Weighted cluster bounds for the depleted Kondo model on a chain with triangles, pentagons and four sites per cell at n = 1

Spin-½ electrons move on an infinite one-dimensional lattice with sites A, B, C and D in each cell. Each site i of kind B, C or D also has a localized spin ½, labelled i′. Each cell's bonds, with the far end's cell offset in brackets, are of five types:
  α: A–B
  β: A–C, A–D
  γ: C–D
  δ: B–C(1), D–B(1)
  ζ: C–D(1)
Coordination numbers are 3 for A and B, and 4 for C and D.

  H = −Σ_bonds t T_ij + Σ_sites J_K S_i·S_i′,

with T_ij = Σ_σ (c†_iσ c_jσ + h.c.), n_i = n_i↑ + n_i↓ and S_i the spin at i. Here t = 1; J_K = 0 on A; J_K = −8 on B, C and D. There is n = 1 electron per site, and e is the ground-state energy per site. How well do clusters of 2 to 5 sites, and stars, bound e from below?

Bounds are rounded outwards (lower ones down, upper ones up), and levels are rounded down unless marked “about”. Unless stated otherwise, gaps and percentages come from the printed numbers.

Single bonds. Sharing each site's terms equally among its bonds writes H as a sum of two-site operators h.
  α, 1 per cell (1 = A, 2 = B): h = −T_12 − (8/3) S_2·S_2′. With N = 0 to 4 electrons the lowest levels are 0, −1/3 − (1/3)√10 ≥ −1.3875, −2.1977, −1/3 − (1/3)√10 ≥ −1.3875 and 0.
  β, 2 per cell (1 = A, 2 = C): h = −T_12 − 2 S_2·S_2′. The levels are 0, −0.25 − 0.25√17 ≥ −1.2808, −2.1237, −0.25 − 0.25√17 ≥ −1.2808 and 0.
  γ, 1 per cell (1 = C, 2 = D): h = −T_12 − 2(S_1·S_1′ + S_2·S_2′). The levels are 0, −1.5, 0.5 − 0.5√33 ≥ −2.3723, −1.5 and 0.
  δ, 2 per cell (1 = B, 2 = C): h = −T_12 − (8/3) S_1·S_1′ − 2 S_2·S_2′. The levels are 0, −7/12 − (1/12)√145 ≥ −1.5868, −2.4698, −7/12 − (1/12)√145 ≥ −1.5868 and 0.
  ζ, 1 per cell (1 = C, 2 = D): the same h as γ.
The minima add, so e ≥ [−2.1977 + 2 × (−2.1237) − 2.3723 + 2 × (−2.4698) − 2.3723]/4 ≥ −4.0324.

Stars. Give each site its own terms and half of each of its bonds. Its neighbours then enter through a single orbital 2, with hopping ½√(Σt²).
  A: Σt² = 3 × 1², so h = −√0.75 T_12, with lowest levels 0, −0.5√3 ≥ −0.8661, −√3 ≥ −1.7321, −0.5√3 ≥ −0.8661 and 0 for N = 0 to 4.
  B: Σt² = 3 × 1², so h = −√0.75 T_12 − 8 S_1·S_1′, with lowest levels 0, −1 − 0.5√7 ≥ −2.3229, −2.8221, −1 − 0.5√7 ≥ −2.3229 and 0 for N = 0 to 4.
  C and D: Σt² = 4 × 1², so h = −T_12 − 8 S_1·S_1′, with lowest levels 0, −1 − √2 ≥ −2.4143, −3.0283, −1 − √2 ≥ −2.4143 and 0 for N = 0 to 4.
So e ≥ [−1.7321 − 2.8221 + 2 × (−3.0283)]/4 = −2.6527.

Upper bounds come from trial states. Uncorrelated sites, filled at random so as to minimize just the on-site terms, have energy −1.5. A Fermi sea among frozen local spins (hardly any net spin) gives e ≤ −2.3043. Matrix-product states of bond dimension 16, 40 and 100 give e ≤ −2.2267, −2.2916 and −2.3630. A gap is the distance from a lower bound to −2.3630, relative to the energy −1.5 + 2.3630 = 0.8630 gained over the uncorrelated sites.

Anderson's clusters. Averaging a ground state over the lattice's symmetries keeps its energy and gives equivalent terms equal means. The equivalent sites are C ~ D. So if a cluster operator h has the same total coefficient, for each type of term, as one cell of H − μ Σ n_i, then 4e − 4μ = ⟨h⟩, which is at least the lowest level λ of h over all sectors of particle number and Sᶻ. Each bound has its own best μ, and a cluster's means refer to a mixture of the lowest states of h with the right density. Several clusters (I, II, …) may share h, and then their λ add. In equal sharing, each of them counts once for every symmetric copy that it has per cell. The table gives the lower bound on e when each total is shared equally, and when the shares are optimized. Sites are named by position, so B1 is site B of cell 1.
row | sites | shape | bonds | largest sector | equal weights | optimized | gap | seconds
(a) | A0 C0 D0; A0 B0 C1; A0 C0 D1 | triangle; path; path | 2β 1γ; 1α 1δ; 1β 1ζ | 28 | −3.1689 | −2.9923 | 73% | 0.2
(b) | A0 B0 C0 D0; B0 C0 C1 D1 | triangle, one dangling site; path | 1α 2β 1γ; 1γ 1δ 1ζ | 346 | −3.1838 | −3.1630 | 93% | 0.6
(c) | A0 B0 C0 D0; B0 A1 C1 D2 | triangle, one dangling site; star | 1α 2β 1γ; 1β 1δ 1ζ | 173 | −3.0667 | −2.9187 | 64% | 0.4
(d) | A0 B0 C0 C1 D1 | 5-ring | 1α 1β 1γ 1δ 1ζ | 1126 | −3.0317 | −2.9491 | 68% | 0.9
With equal weights (b) loses to some smaller cluster. Optimized, (a) with 3 sites beats every equal-weight row. No row reaches the star bound.

Number the sites as listed, from 1. Row (a) has bonds β 12 13, γ 23 in I, α 12, δ 23 in II and β 12, ζ 23 in III. Its optimized weights, at μ = 0.5, round to
  h on I = −1.46(T_12 + T_13)/2 − T_23 − 6.51(S_2·S_2′ + S_3·S_3′)/2 − 0.45 n_1 − 1.08(n_2 + n_3)/2.
  h on II = −T_12 − 2 T_23 − 8 S_2·S_2′ − 2.88 S_3·S_3′ − 0.04 n_1 − 0.5 n_2 − 0.18 n_3.
  h on III = −0.54 T_12 − T_23 − 6.08 S_2·S_2′ − 0.53 S_3·S_3′ − 0.01 n_1 + 0.16 n_2 + 0.1 n_3.
With 0, 1, 2, … electrons the lowest levels are about 0.00, −2.81, −4.874, −4.871, −4.865, −4.33, −3.06 on I; 0.00, −4.03, −6.21, −6.335, −6.338, −4.71, −1.44 on II; 0.00, −2.01, −2.760, −2.763, −2.738, −1.79, 0.50 on III. The proved minima give e ≥ [−4.8742 − 6.3376 − 2.7632 + 0.5 × 4]/4 ≥ −2.9938. A separate certificate, not shown, has less rounded coefficients, and its own minima over all particle numbers give −2.9923.

Row (c) has bonds α 12, β 13 14, γ 34 in I and β 23, δ 13, ζ 34 in II. In its certificate, at μ = −0.05, h is the sum over rows of the coefficient times the average of the operators.
operators | equal share | mean at equal shares (uncertified) | optimized coefficient, rounded
T_ij on β bonds, total −2:
  I: T_13, T_14 | 1/2 | 0.44 | −1.37
  II: T_23 | 1/2 | 0.96 | −0.63
S_i·S_i′ on B, total −8:
  I: S_2·S_2′ | 1/3 | 0.12 | −5.78
  II: S_1·S_1′ | 2/3 | 0.17 | −2.22
S_i·S_i′ on C and D, total −16:
  I: S_3·S_3′, S_4·S_4′ | 1/3 | 0.15 | −5.75
  II: S_3·S_3′ | 1/3 | 0.13 | −10.23
  II: S_4·S_4′ | 1/3 | 0.23 | −0.02
n_i on A, total 0.05:
  I: n_1 | 1/3 | 0.99 | 0.05
  II: n_2 | 2/3 | 1.00 | 0
n_i on B, total 0.05:
  I: n_2 | 1/3 | 1.10 | 0.22
  II: n_1 | 2/3 | 1.00 | −0.17
n_i on C and D, total 0.1:
  I: n_3, n_4 | 1/3 | 0.96 | −0.29
  II: n_3 | 1/3 | 1.00 | 0.38
  II: n_4 | 1/3 | 1.00 | 0.01
The terms that leave no choice add −T_12 − T_34 on I; −2 T_13 − T_34 on II.
The levels are about 0.00, −2.43, −4.38, −5.53, −5.675, −5.03, −3.83, −2.26, −0.04 on I; 0.00, −3.83, −5.71, −5.801, −5.800, −5.796, −5.75, −3.85, 0.44 on II. The proved minima give e ≥ [−5.6754 − 5.8012 − 0.05 × 4]/4 ≥ −2.9192. A separate certificate with less rounded coefficients gives −2.9187. Equal weights let ⟨T_23⟩ in II exceed ⟨T_13⟩ in I by 0.52, and the optimum brings both to about 0.50.

Reweighting (c) gains 0.1480, or 21% of its gap at equal weights. By the unrounded bounds of separate runs, reweighting only S_i·S_i′ gives 87% of that gain, only T_ij gives 18% and only n_i gives 4%. Reweighting all but S_i·S_i′ gives 30%, all but T_ij gives 89% and all but n_i gives 96%.

The gap 0.5557 of (c) splits among the terms of H by the difference of their uncertified means:
term | coefficient per site | mean in the bound | in the best trial state | part of the gap
T_ij on α bonds | −0.25 | 1.57352 | 0.99015 | 0.1458
T_ij on β bonds | −0.5 | 0.50333 | 0.94828 | −0.2225
T_ij on γ bonds | −0.25 | 1.57713 | 0.32064 | 0.3141
T_ij on δ bonds | −0.5 | 1.46235 | 0.66776 | 0.3973
T_ij on ζ bonds | −0.25 | 0.80132 | 0.70403 | 0.0243
S_i·S_i′ on B | −2 | 0.16690 | 0.17867 | −0.0235
S_i·S_i′ on C and D | −4 | 0.15349 | 0.17350 | −0.0800
These approximate parts add up to 0.5555.

Result: −2.6527 ≤ e ≤ −2.3630, a gap of 34%. The lower bound comes from the stars, as worked above. The best mean-field energy found, −2.3043, is too high by 0.0587 to 0.3484.